Free energy of the Ising ferromagnet on the stacked square–octagon lattice with two types of bond

The infinite stacked square–octagon lattice has sites A, B, C and D in each cell (x,y,z). With a bare letter meaning cell 0, the bonds of type 1 are the translates of A–A(0,0,1), A–B, A–C, B–B(0,0,1), B–D, C–C(0,0,1), C–D and D–D(0,0,1); those of type 2 are the translates of A–D(0,−1,0) and B–C(−1,0,0). Each site has a spin + or −, and δᵢⱼ is 1 for equal spins and 0 otherwise. The Boltzmann weight has a factor (4/3)^δᵢⱼ for each bond of type 1 and 4^δᵢⱼ for each bond of type 2. Up to a shift of the energy's zero, that is H = −ΣJσᵢσⱼ with βJ₁ = 0.144 and βJ₂ = 0.693. Z sums these weights on a box of N sites with free boundaries. Bound p = lim (ln Z)/N, which is −βf per site.

Bounds are rounded outwards (lower ones down, upper ones up), and the gaps between them come from the printed numbers.

Give the states +, − independent probabilities (1/7, 6/7) on every site. By Gibbs–Bogoliubov, p is at least any state's entropy plus its mean log weight, here 0.4101 + (74/49) ln(4/3) + (37/98) ln 4, so p ≥ 1.3679.

Order the sites by z, then y, then x, then letter, and write the weight as a product of one factor W per site, which depends on that site and on a few earlier ones, its shield. Summing over the last site turns its W into a number R(shield), and so on backwards, so each site multiplies Z by between min R and max R. Moving a positive factor from some sites in one W to their translates in another leaves p unchanged, and can make R more even. Each site is numbered 0, and its shield 1, 2, … is the first k of its list, but always includes those before the semicolon, with which it interacts.
A: D(0,−1,0), A(0,0,−1); C(−1,0,0), C(0,0,−1), B(0,0,−1), B(1,0,−1), D(0,0,−1), D(1,−1,0), A(0,1,−1), D(1,0,−1)
B: A, C(−1,0,0), B(0,0,−1); D(0,0,−1), A(0,1,−1), C(0,0,−1), D(−1,0,0), D(0,−1,0), B(0,1,−1), C(0,1,−1)
C: A, C(0,0,−1); B(1,0,−1), B, D(0,0,−1), D(1,−1,0), D(1,0,−1), A(0,1,−1), A(1,0,−1), A(1,1,−1)
D: C, B, D(0,0,−1); A(0,1,−1), C(0,1,−1), B(0,1,−1), B(1,1,−1), C(−1,1,−1), D(0,1,−1), D(−1,0,0)
Shield states are listed up to reversing all spins.

With nothing moved, only the sites that interact with site 0 matter.
A: W = (4/3)^δ₀₂ · 4^δ₀₁, so R(++) = 16/3 + 1 = 19/3, R(+−) = 4 + 4/3 = 16/3.
B: W = (4/3)^(δ₀₁ + δ₀₃) · 4^δ₀₂, so R(+++) = 64/9 + 1 = 73/9, R(++−) = R(+−−) = 16/3 + 4/3 = 20/3, R(+−+) = 16/9 + 4 = 52/9.
C: W = (4/3)^(δ₀₁ + δ₀₂), so R(++) = 16/9 + 1 = 25/9, R(+−) = 2×4/3 = 8/3.
D: W = (4/3)^(δ₀₁ + δ₀₂ + δ₀₃), so R(+++) = 64/27 + 1 = 91/27, R(++−) = R(+−+) = R(+−−) = 16/9 + 4/3 = 28/9.
Hence 16/3 × 52/9 × 8/3 × 28/9 ≤ e^(4p) ≤ 19/3 × 73/9 × 25/9 × 91/27, and 1.385 ≤ p ≤ 1.544.

At k = 3, move factors from 1,2 of B to 0,3 of A and 2,3 of B to 0,3 of C.
A: W = (4/3)^δ₀₂ · 4^δ₀₁ · (6/5)^δ₀₃, so R(+++) = 32/5 + 1 = 37/5, R(++−) = 16/3 + 6/5 = 98/15, R(+−+) = 24/5 + 4/3 = 92/15, R(+−−) = 4 + 8/5 = 28/5.
B: W = (4/3)^(δ₀₁ + δ₀₃) · 4^δ₀₂ · (5/6)^(δ₁₂ + δ₂₃), so R(+++) = 400/81 + 25/36 = 1825/324, R(++−) = R(+−−) = 40/9 + 10/9 = 50/9, R(+−+) = 16/9 + 4 = 52/9.
C: W = (4/3)^(δ₀₁ + δ₀₂) · (6/5)^δ₀₃, so R(+++) = 32/15 + 1 = 47/15, R(++−) = 16/9 + 6/5 = 134/45, R(+−+) = R(+−−) = 8/5 + 4/3 = 44/15.
D: W = (4/3)^(δ₀₁ + δ₀₂ + δ₀₃), so R(+++) = 64/27 + 1 = 91/27, R(++−) = R(+−+) = R(+−−) = 16/9 + 4/3 = 28/9.
Hence 28/5 × 50/9 × 44/15 × 28/9 ≤ e^(4p) ≤ 37/5 × 52/9 × 47/15 × 91/27, and 1.412 ≤ p ≤ 1.529.

At k = 4, move factors from 1,2 of A to 0,4 of D; 1,2 of B to 0,3 of A; 2,3 of B to 0,3 of C; 3,4 of B to 2,0 of D; 2,3 of D to 0,4 of B and 1,2 of D to 0,4 of C.
A: W = (4/3)^δ₀₂ · 4^δ₀₁ · (6/7)^δ₁₂ · (8/7)^δ₀₃, so R(++++) = R(+++−) = 256/49 + 6/7 = 298/49, R(++−+) = R(++−−) = 32/7 + 48/49 = 272/49, R(+−++) = R(+−+−) = 32/7 + 4/3 = 124/21, R(+−−+) = R(+−−−) = 4 + 32/21 = 116/21.
B: W = (4/3)^(δ₀₁ + δ₀₃) · 4^δ₀₂ · (7/8)^δ₁₂ · (11/13)^δ₂₃ · (27/28)^δ₃₄ · (17/16)^δ₀₄, so R(++++) = 6.108, R(+++−) = 6.052, R(++−+) = 4.958 + 1.167 = 6.125, R(++−−) = 5.695, R(+−++) = 1.8214 + 3.8571 ≈ 5.679, R(+−+−) = 6.028, R(+−−+) = R(+−−−) = 5.712.
C: W = (4/3)^(δ₀₁ + δ₀₂) · (13/11)^δ₀₃ · (17/16)^δ₀₄, so R(++++) = 2.232 + 1 = 3.232, R(+++−) = 2.101 + 1.063 = 3.164, R(++−+) = 1.889 + 1.182 = 3.071, R(++−−) = 1.77778 + 1.25568 ≈ 3.033, R(+−++) = R(+−−−) = 1.6742 + 1.3333 ≈ 3.008, R(+−+−) = R(+−−+) = 1.57576 + 1.41667 ≈ 2.992.
D: W = (4/3)^(δ₀₁ + δ₀₂ + δ₀₃) · (7/6)^δ₀₄ · (28/27)^δ₀₂ · (16/17)^(δ₁₂ + δ₂₃), so R(++++) = 2.540 + 0.886 = 3.426, R(+++−) = 2.1775 + 1.0334 ≈ 3.211, R(++−+) = R(+−−−) = 2.024 + 1.255 = 3.279, R(++−−) = R(+−−+) = 1.735 + 1.464 = 3.199, R(+−++) = 2.074 + 1.383 = 3.457, R(+−+−) = 1.778 + 1.613 = 3.391.
Hence, rounding outwards, 116/21 × 5.678 × 2.992 × 3.199 ≤ e^(4p) ≤ 298/49 × 6.125 × 3.233 × 3.457, and 1.426 ≤ p ≤ 1.508.

Next, arbitrary moved factors are optimized for each side separately, the lower one by a local search. The upper bound is then the Markov entropy decomposition, which replaces the entropy per site by that of a site given its shield. Gaps are relative to Δ = p − 1.3274, the gain over uniformly random states, which is 0.138 at the midpoint of the best bounds.
k | shield states | p ≥ | p ≤ | gap/Δ | time
2 | 12 | 1.419 | 1.544 | 91% | 0.2 s
3 | 16 | 1.428 | 1.520 | 67% | 0.2 s
4 | 32 | 1.438 | 1.496 | 42% | 0.3 s
5 | 64 | 1.443 | 1.488 | 33% | 0.3 s
6 | 128 | 1.452 | 1.478 | 19% | 0.5 s
7 | 256 | 1.455 | 1.475 | 14% | 0.5 s
8 | 512 | 1.457 | 1.474 | 12% | 0.7 s
9 | 1,024 | 1.459 | 1.472 | 9.4% | 2 s
10 | 2,048 | 1.459 | 1.471 | 8.7% | 4 s

The Bethe approximation, 1.4596, is not excluded by the bounds. At k = 8, the upper bound is 1.544 with nothing moved, no better with one-site factors and 1.474 with pairs, as with all factors.

The local distribution that attains the k = 10 upper bound has, uncertified, ⟨δᵢⱼ⟩ = 0.625 on type 1 and ⟨δᵢⱼ⟩ = 0.818 on type 2, against 0.755 and 0.755 in the product state. With the weight 4^(δᵢⱼ) changed to w^(δᵢⱼ), w = 3 gives p ≤ 1.357 and w = 16/3 gives p ≤ 1.591. As p is convex in ln w, with slope (1/2)⟨δᵢⱼ⟩ on type 2, chords to p ≥ 1.459 prove 0.70 ≤ ⟨δᵢⱼ⟩ ≤ 0.92, averaged over bonds of type 2.